16 + 7 + 3 unequal charges on the sphere S² with the Riesz repulsion 1/r²

26 classical particles lie on the unit sphere in ℝ³: 16 of kind A with charge q = 1, 7 of kind B with charge q = 2 and 3 of kind C with charge q = 6. A pair at chord distance r has the energy qq′ times 1/r². Enclose the lowest total energy E₀.

Bounds are rounded outwards (lower ones down, upper ones up). Unless stated otherwise, gaps come from the printed bounds, and shares of the gap are rounded so that they add up.

With t = x·y = 1 − r²/2, two unit charges have f(t) = 1/(2 − 2t). The zonal polynomials of S² are P₁ = t, P₂ = (3t² − 1)/2, P₃ = (5t³ − 3t)/2, P₄ = (35t⁴ − 30t² + 3)/8, … By the addition theorem, Σ_ij z_i z_j P_k(t_ij) ≥ 0 for any weights z.

First take z = q. Then any h = Σ c_k P_k ≤ f with c₁, c₂, … ≥ 0 gives E₀ ≥ [2304c₀ − 152h(1)]/2, as Σq = 48 and Σq² = 152. That is the Delsarte–Yudin problem for M = 288/19 ≈ 15.158 equal particles. If their low multipoles vanished, a particle's partners would have Σ t^j = M⟨t^j⟩ − 1, with the uniform average ⟨t^j⟩, that is −1, 4.0526, −1, 2.0316, −1, 1.1654, … The best h of degree m touches f at the nodes t of their Gauss or Radau rule, with weights w, and proves 76 Σ w f. The table uses the unrounded t and w.
m | t (w) | f(t) | lower bound
1 | −0.071 (14.16) | 0.4670 | 502
2 | −1 (3.48), 0.232 (10.68) | 0.2500, 0.6510 | 594
3 | −0.620 (6.83), 0.441 (7.33) | 0.3086, 0.8945 | 658.5
4 | −1 (1.45), −0.384 (6.83), 0.521 (5.88) | 0.2500, 0.3614, 1.045 | 682.1
5 | −0.833 (3.17), −0.210 (5.83), 0.556 (5.16) | 0.2728, 0.4131, 1.127 | 690.2

A single h touches f at the same t for all pairs, whatever their charges. Instead give pairs of the kinds a and b their own h_ab = c_ab + Σ G_k[a, b] P_k ≤ f. If the matrices G_k are positive semidefinite, each multipole term T_k = ½ Σ_ij q_i q_j G_k[a_i, a_j] P_k(t_ij) is nonnegative, and E is a constant plus Σ_pairs qq′(f − h_ab) + Σ T_k. A certificate of degree 3, checked in interval arithmetic, is
h_AA = 0.7493 + 1.068 P₁ + 0.779 P₂ + 0.477 P₃
h_AB = 0.7488 + 1.011 P₁ + 0.71 P₂ + 0.394 P₃
h_AC = 0.7227 + 0.848 P₁ + 0.515 P₂ + 0.216 P₃
h_BB = 0.7443 + 0.96 P₁ + 0.65 P₂ + 0.328 P₃
h_BC = 0.7111 + 0.804 P₁ + 0.47 P₂ + 0.179 P₃
h_CC = 0.6669 + 0.674 P₁ + 0.341 P₂ + 0.098 P₃
The G_k pass an exact positivity test, with determinants 4.6×10⁻⁷, 9.0×10⁻⁷, 6.7×10⁻⁸. The constant is qq′c_ab for each pair, less ½q² Σ_k G_k[a, a] for each particle:
E₀ ≥ 120 × 0.7493 + 224 × 0.7488 + 288 × 0.7227 + 84 × 0.7443 + 252 × 0.7111 + 108 × 0.6669 − 8 × 2.324 − 14 × 1.938 − 54 × 1.113 = 673.7024.

Semidefinite programs give the best certificates. The middle columns are the dual optimum's nearest shell with at least 0.05 partners, as t (partners), and are uncertified.
degree | A around A | A around B | A around C | B around B | B around C | C around C | lower bound | seconds
1 | 0.02 (15) | −0.002 (16) | −0.087 (16) | −0.023 (6) | −0.111 (7) | −0.205 (2) | 504 | 0.06
2 | 0.354 (11.36) | 0.325 (13.13) | 0.207 (10.95) | 0.294 (4.34) | 0.171 (4.93) | 0.027 (1.99) | 600 | 0.09
3 | 0.59 (8.42) | 0.553 (7.03) | 0.406 (8.64) | 0.514 (3.68) | 0.358 (3.85) | 0.162 (1.04) | 673.9 | 0.1
6 | 0.794 (4.36) | 0.743 (2.34) | 0.548 (7.51) | 0.684 (2.99) | 0.462 (2.78) | −0.403 (1.85) | 739.5 | 0.3
9 | 0.82 (1.91) | 0.762 (3.74) | 0.616 (7.24) | 0.692 (2.19) | 0.501 (0.75) | −0.158 (1.2) | 748.60 | 0.4
15 | 0.817 (2.18) | 0.764 (2.97) | 0.616 (7.65) | 0.701 (2.87) | 0.508 (0.27) | −0.165 (1.58) | 748.874 | 1.1
24 | 0.817 (2.19) | 0.764 (2.96) | 0.616 (7.65) | 0.701 (2.87) | 0.508 (0.26) | −0.164 (1.58) | 748.878 | 1.8

The best of 800 numerical descents (point group C1) has its nearest pairs in these ranges (up to four in a row).
pairs | t (partners) | energy of all such pairs
A around A | 0.84 to 0.73 (2.38), 0.51 to 0.26 (2.88), 0.16 to 0.14 (0.63), 0.003 to −0.4 (4.63) | 101.362
A around B | 0.78 to 0.74 (3.43), 0.4 to 0.05 (4.57), −0.14 to −0.49 (4.71), −0.63 to −0.85 (2.71) | 183.326
A around C | 0.64 to 0.59 (6), 0.23 to 0.1 (3), 0.004 (0.33), −0.13 to −0.17 (1) | 214.464
B around B | 0.72 to 0.68 (1.71), 0.25 to 0.24 (0.57), 0.12 (0.29), −0.03 (0.29) | 63.527
B around C | 0.55 to 0.52 (1.33), 0.46 (0.33), 0.18 (0.33), 0.07 to −0.02 (3) | 149.876
C around C | −0.17 (0.67), −0.64 to −0.65 (1.33) | 37.286
So 748.878 ≤ E₀ ≤ 749.841. Relative to the upper bound, the gap is 8.0% with a single h of degree 5, and with matrices 33% at degree 1, 20% at 2, 10% at 3, 1.4% at 6, 0.17% at 9, 0.13% at 15 and 0.13% at 24.

From unrounded values, the last gap comes from f − h on AA pairs (11%), T₅ (9%), f − h on AC pairs (9%), f − h on AB pairs (9%) and other terms, each no larger (62% in all). In the degree-24 certificate, the top eigenvectors of G₁, G₂, …, times the charges, weight a C 4.09, 3.19, 2.27, 1.34, 0.47, −0.32, −0.99, −1.47 times as much as an A, against the charge ratio 6.